Moment hierarchy for the spin-1/2 Heisenberg model on the triangle-decorated hyperoctagon lattice, J = (1, 1)

Spins 1/2 sit on the infinite hyperoctagon lattice with an extra site joined to both ends of every bond. Its 3D cell has ten sites (A1 to A4, B1 to B6), and A3(0,1,0) is A3 shifted by (0,1,0) cells. Each cell's 18 bonds form two symmetry classes:
class 1, J₁ = 1: A1–A2, A1–A3(0,1,0), A1–A4(0,0,−1), A2–A3, A2–A4, A3–A4(1,0,0) (original bonds, making a connected net)
class 2, J₂ = 1: A1–B1, A1–B2(0,1,0), A1–B4(0,0,−1), A2–B1, A2–B3, A2–B6, A3–B2, A3–B3, A3–B5, A4–B4, A4–B5(−1,0,0), A4–B6 (making a connected net)
H = Σ J Sᵢ·Sⱼ counts each bond once, with ħ = 1. Bound the ground-state energy per site, e.

Bounds and proved ranges are rounded outwards (lower ends down, upper ends up), and a tiny safety margin can shift even round values. Gaps and percentages come from the printed numbers.

Let c₁, c₂ be the means of ⟨S·S⟩ over each class. Then e = 0.6 c₁ + 1.2 c₂. Adding angular momenta shows c₁ + 2c₂ ≥ −3/4 on a triangle (A1, A2, B1). Multiplying by 0.6 gives e ≥ −0.4500.

Any state bounds e from above. These repeat a unit along the given cell vectors, perhaps with commuting or disjoint gates on top, so that interval arithmetic can evaluate them on the infinite lattice.
optimized unit | repeated by | e ≤
20 unentangled spins | (1,1,0) (1,0,1) (0,1,1) | −0.225 + 10⁻⁶
ten spins with 18 commuting gates exp(−iθSᶻSᶻ), one a bond, in local axes | (1,0,0) (0,1,0) (0,0,1) | −0.3601
two 10-site clusters | (1,1,2) (1,0,0) (0,1,0) | −0.3795
one 10-site cluster joined by two 4-site gates | (1,0,0) (0,1,0) (0,0,1) | −0.3920

The matrix ⟨P†Q⟩ over any list of operators is positive semidefinite in every state. A ground state averaged over symmetries keeps its energy, so entries can be equated under translations and 24 point operations, and many vanish or coincide by spin symmetries and time reversal. Optimizing over the remaining entries, or moments, is a semidefinite program, whose dual certificate is verified in interval arithmetic. Lists are centred on A1 and B1, with 1 included, and reach is the sum of an operator's sites' distances from the centre, in bonds. For example, with A1, A2, B1 as sites 0 to 2, the matrix's real part, summed over components, includes
P \ Q | S₀ | S₁ | S₂ | iS₀×S₁ | iS₀×S₂
S₀ | 3/4 | c₁ | c₂ | −c₁ | −c₂
S₁ | c₁ | 3/4 | c₂ | c₁ | 0
S₂ | c₂ | c₂ | 3/4 | 0 | c₂
iS₀×S₁ | −c₁ | c₁ | 0 | 3/8 − (1/2)c₁ | (1/2)c₂
iS₀×S₂ | −c₂ | 0 | c₂ | (1/2)c₂ | 3/8 − (1/2)c₂

rung | operators added (how many at each centre) | moments | e ≥ | relative gap to −0.3920 | uncertified c₁, c₂ | seconds
1 | Sᵢ to reach 1 (7+3) | 5 | −0.6751 | 72% | −0.37, −0.38 | <0.1
2 | Sᵢ to reach 4 (91+59) | 149 | −0.6751 | 72% | −0.37, −0.38 | <0.1
3 | Sᵢ·Sⱼ on bonds to reach 4 (27+15) | 185 | −0.4501 | 15% | −0.16, −0.29 | 0.1
4 | Sᵢ×Sⱼ on bonds to reach 5 (51+31) | 401 | −0.4501 | 15% | −0.10, −0.33 | 0.3
5 | rank-2 SᵢSⱼ on bonds to reach 4 (27+15) | 401 | −0.4501 | 15% | −0.09, −0.33 | 0.3
6 | products of spins two steps apart to reach 3 (108+48) | 928 | −0.4291 | 9.5% | −0.05, −0.33 | 1
7 | three-spin products to reach 2 (60+4) | 1384 | −0.4120 | 5.1% | −0.02, −0.33 | 3
8 | products of spins two steps apart to reach 4 (216+120); three-spin products to reach 5 (228+116) | 4497 | −0.4095 | 4.5% | −0.02, −0.33 | 41
Rank 2 is the symmetric traceless part of the tensor product, and pairs two steps apart get all three products. Three-spin products live on connected triples, as Sᵢ(Sⱼ·Sₖ) and Sᵢ·(Sⱼ×Sₖ). The levels of a six-arm star require 3c₁ + 3c₂ ≥ −2, but rungs 1 and 2 have −2.25 and −2.25. Rung 3 has −1.35.

Starting from rung 7's −0.4120, each group of operators is either dropped or extended by one shell, and the extensions' gains were used to choose rung 8:
operators | e ≥ if dropped | next reach (how many) | moments | e ≥ if extended
Sᵢ | −0.4137 | 5 (174+123) | 2080 | −0.4120
Sᵢ·Sⱼ on bonds | −0.4122 | 5 (51+31) | 1536 | −0.4120
Sᵢ×Sⱼ on bonds | −0.4138 | 6 (63+39) | 1544 | −0.4120
rank-2 SᵢSⱼ on bonds | −0.4120 | 5 (51+31) | 1536 | −0.4120
products of spins two steps apart | −0.4144 | 4 (216+120) | 2203 | −0.4113
three-spin products | −0.4291 | 3 (108+36) | 1569 | −0.4112
Dropping three-spin products costs most, 0.0171 or 86% of that rung's gap. Adding Sᵢ·Sⱼ on bonds gained 0.225 at first, but only 0.0002 of that is lost by dropping them now.

Rung 8 raises the −0.4500 worked out above to −0.4095, with a separate certificate that isn't printed. So −0.4095 ≤ e ≤ −0.3920, which is 0.1670 to 0.1845 below the unentangled state's −0.225. Diagonalizing 20 sites with periods (1,1,0) (1,0,1) (0,1,1) gives an uncertified −0.4013. Minimizing and maximizing a mean under rung 7 and e ≤ −0.3920 bounds it too.
symmetry-averaged mean | rung 8, uncertified | best trial state | proved range
c₁ | −0.018 | 0.044 | −0.214 to 0.126
c₂ | −0.332 | −0.349 | −0.390 to −0.219
S·S on A1–A3 (2 steps) | 0.026 | not run | −0.134 to 0.173
S·S on A1–B3 (2 steps) | −0.013 | not run | −0.131 to 0.151
S·S on A1–A3(−1,0,0) (3 steps) | 0.011 | not run | −0.256 to 0.239
S·S on A1–B5 (3 steps) | −0.044 | not run | ≥ −0.293
S·S on A1–A2(1,0,0) (4 steps) | 0.015 | not run | not run

At other values of J₂, rung 7 and a state with commuting gates, its repeating unit and angles chosen afresh for each row, give these bounds, beside the rung's uncertified means:
J₂ | e ≥ | e ≤ | relative gap | c₁ | c₂ | S·S on A1–A3
0.25 | −0.2399 | −0.2127 | 13% | −0.37 | −0.07 | 0.17
0.5 | −0.2710 | −0.2310 | 17% | −0.31 | −0.14 | 0.12
0.75 | −0.3263 | −0.2701 | 21% | −0.20 | −0.23 | 0.05
1.25 | −0.5179 | −0.4626 | 12% | 0.05 | −0.37 | 0.04
1.5 | −0.6300 | −0.5715 | 10% | 0.09 | −0.38 | 0.05
2 | −0.8599 | −0.7905 | 8.8% | 0.11 | −0.39 | 0.07